⁶⁷Ni in the p3/2–f5/2–p1/2–g9/2 shell model with a surface delta force, spin 1/2

⁶⁷Ni is modelled as eleven neutrons outside an inert ⁵⁶Ni core, in the finite basis of the orbits 1p3/2, 0f5/2, 1p1/2 and 0g9/2 at ε = 0, 0.8, 1.1 and 3.5 MeV. They interact only through the surface delta force −4πA δ(Ω₁₂), with all radial integrals set to 1 and A = 0.25 MeV. Bound E, the lowest of the 1,617 levels with spin I = 1/2 and either parity.

Bounds are rounded outwards (lower ones down, upper ones up). Gaps come from the printed numbers, and each set of other percentages is rounded to sum to 100%, counting any unlisted rest.

Some diagonal elements of the interaction V, in MeV:
f5/2–f5/2, J = 0, 2, 4: −0.75, −0.17, −0.07
f5/2–p1/2, J = 2, 3: −0.30, 0
f5/2–g9/2, J = 2…7: 0, −0.06, 0, −0.14, 0, −0.37
p1/2–p1/2, J = 0: −0.25
p1/2–g9/2, J = 4, 5: 0, −0.23
g9/2–g9/2, J = 0, 2, 4, 6, 8: −1.25, −0.30, −0.16, −0.09, −0.05
Between J = 0 pairs in p3/2, f5/2, p1/2, g9/2, V ≈ [−0.50, −0.61, −0.35, −0.79; −0.61, −0.75, −0.43, −0.97; −0.35, −0.43, −0.25, −0.56; −0.79, −0.97, −0.56, −1.25].

Average over all determinants of (p3/2)⁴ (f5/2)⁶ (p1/2)¹. Pair counts times means of the unrounded V are 6·(−0.167) for p3/2–p3/2, 24·(−0.125) for p3/2–f5/2, 4·(−0.125) for p3/2–p1/2, 15·(−0.150) for f5/2–f5/2 and 6·(−0.125) for f5/2–p1/2. With Σε = 5.9, this centroid, taken without regard to spin, is −1.60.

H is the sum over 55 pairs of V + (ε₁ + ε₂)/10, whose lowest eigenvalues are at least −2.400 (J = 0⁺), −0.926 (J = 2⁺), −0.328 (J = 4⁺) and −0.183 (J = 3⁻). So E ≥ 55·(−2.400) ≥ −132.00. By Sasaki's bound one pair state holds at most (11 − 1)/2 = 5 pairs, so filling the multiplets gives E ≥ 5·(−2.400) + 25·(−0.926) + 25·(−0.328) ≥ −43.35.

Minimizing ⟨H⟩ over two-body density matrices that obey necessary conditions gives a lower bound. Coupled to good angular momentum, the matrix has 65 entries, with ⟨I²⟩ = 3/4. D, Q and G require ⟨O†O⟩ ≥ 0 for O = aa, a†a† and a†a, and T1 and T2 require ⟨O†O + OO†⟩ ≥ 0 for a†a†a† and a†a†a, in blocks labelled by the rank and parity of O. Where a row's optimum clearly violates a block not yet imposed, one is named.
conditions | blocks, largest size | E ≥ | gap | violated eigenvalue | time
D | 13, 6 | −77.34 | 2733% | G(1⁺): −6.6 | 30 ms
DQ | 26, 6 | −68.95 | 2428% | G(1⁺): −4.5 | 40 ms
DG | 29, 9 | −3.19 | 37% | Q(0⁺): −0.11 | 70 ms
DQG | 42, 9 | −3.15 | 35% | T1(3/2⁺): −0.041 | 90 ms
+T1 | 63, 16 | −3.01 | 30% | T2(11/2⁺): −0.015 | 0.2 s
+T2 | 88, 50 | −2.86 | 25% | – | 1 s
From above, diagonalization in the better parity sector (25,802 states, 2 s) gives −2.18. So −2.86 ≤ E ≤ −2.18 MeV, with the lower bound from the +T2 row, whose own certificate isn't printed. Gaps to that upper bound are shares of 2.75 MeV, the depth of V's lowest eigenvalue.

In the trial state, the DQG certificate's squares make up its gap of 0.97 MeV (G 86%, D 9%, Q 5%). Of its 16 G blocks, these matter most. Listed, from unrounded values, are the lowest eigenvalue at the DQ optimum, the MeV lost if the block is dropped, its squares' value in the trial state, and the main transitions in its leading square.
block | eigenvalue | loss | value | transitions
(1⁺) | −4.50 | 0.64 | 0.22 | 69% g9/2→g9/2, 12% f5/2→f5/2, 8% f5/2→p3/2
(3⁺) | −4.50 | 0.14 | 0.25 | 93% g9/2→g9/2
(3⁻) | −2.40 | 0.13 | 0.05 | 72% g9/2→p3/2, 24% g9/2→f5/2
(2⁻) | −2.93 | 0.11 | 0.03 | 95% g9/2→f5/2, 5% f5/2→g9/2
(5⁻) | −2.40 | 0.058 | 0.05 | 40% g9/2→f5/2, 31% g9/2→p1/2, 25% g9/2→p3/2
(4⁻) | −2.40 | 0.027 | 0.06 | 53% g9/2→p3/2, 27% g9/2→p1/2, 16% g9/2→f5/2
(2⁺) | −4.50 | 0.019 | 0.12 | 45% f5/2→p3/2, 24% p1/2→p3/2, 13% p3/2→f5/2

The orbits' occupations (uncertified), and the number of pairs in the fullest J = 0 state:
optimum | p3/2 | f5/2 | p1/2 | g9/2 | pairs
DQ | 2.00 | 3.00 | 1.00 | 5.00 | 32.64
DQG | 3.81 | 5.24 | 1.52 | 0.43 | 1.46
+T1 | 3.80 | 5.14 | 1.55 | 0.51 | 1.60
+T2 | 3.78 | 5.17 | 1.60 | 0.45 | 1.57
diagonalization | 3.93 | 5.84 | 0.99 | 0.24 | 1.12

With ⟨H⟩ ≤ −2.18 added, the last rung proves that the lowest state has, on average, 3.08 to 4.00 nucleons in p3/2, 4.29 to 5.96 in f5/2, 0.72 to 2.00 in p1/2 and 0.06 to 1.30 in g9/2.